Bounds without integrals for a hindered plane rotor

(a) A plane rotor has H = −d²/dθ² + V with V = −(1/4) cos θ, on 2π-periodic functions and in units of its rotational constant. E₀ is its lowest energy among states odd in θ. Enclose E₀ between the extremes of local energies.
(b) As in (a), with V = −(1/2) cos θ.

Bounds are rounded outwards (lower ones down, upper ones up). Gaps and percentages come from the rounded numbers as printed.

(a) Writing ψ = f(θ) sin θ turns H into −∇² + V on f, where ∇²f = f″ + 2f′ cot θ, with weight sin²θ, and V gains the constant 1. With c = cos θ ∈ [−1, 1] and the constant 1 included, V = 1 − c/4.

The positive function φ = exp(−∫W dθ) has the local energy U = Hφ/φ = V + div W − W², where div W = W′ + 2W cot θ. Barta's inequality gives E₀ ≥ inf U. If φ has finite energy, its energy is an average of U, so E₀ ≤ sup U too.

With W = a sin θ, U = a²c² + (3a − 1/4)c + 1 − a², and inf U is largest near a = 0.0831. For W = (1/12) sin θ,
  div W = c/4 and W² = 1/144 − c²/144
  U = c²/144 + 143/144
  U − 143/144 = c²/144 ≥ 0
so E₀ ≥ 143/144 > 0.9930.

The same form can make sup U small instead. For W = (1/12) sin θ,
  div W = c/4 and W² = 1/144 − c²/144
  U = c²/144 + 143/144
  1 − U = 1/144 − c²/144 = (1/144)(1 − c²) ≥ 0
so E₀ ≤ 1. Here φ is smooth and bounded.

So 0.9930 ≤ E₀ ≤ 1.0000, a gap of 0.56% of the height above the bottom of the well (1.24). Numerically (uncertified) E₀ ≈ 0.99480. On the same scale the lower bound misses it by 0.15%, and the upper by 0.42%.

(b) With c = cos θ ∈ [−1, 1] and the constant 1 included, V = 1 − c/2.

With W = a sin θ, U = a²c² + (3a − 1/2)c + 1 − a², and inf U is largest near a = 0.165. For W = (1/6) sin θ,
  div W = c/2 and W² = 1/36 − c²/36
  U = c²/36 + 35/36
  U − 35/36 = c²/36 ≥ 0
so E₀ ≥ 35/36 > 0.9722.

The same form can make sup U small instead. For W = (1/6) sin θ,
  div W = c/2 and W² = 1/36 − c²/36
  U = c²/36 + 35/36
  1 − U = 1/36 − c²/36 = (1/36)(1 − c²) ≥ 0
so E₀ ≤ 1. Here φ is smooth and bounded.

So 0.9722 ≤ E₀ ≤ 1.0000, a gap of 1.9% of the height above the bottom of the well (1.48). Numerically (uncertified) E₀ ≈ 0.97926. On the same scale the lower bound misses it by 0.48%, and the upper by 1.4%.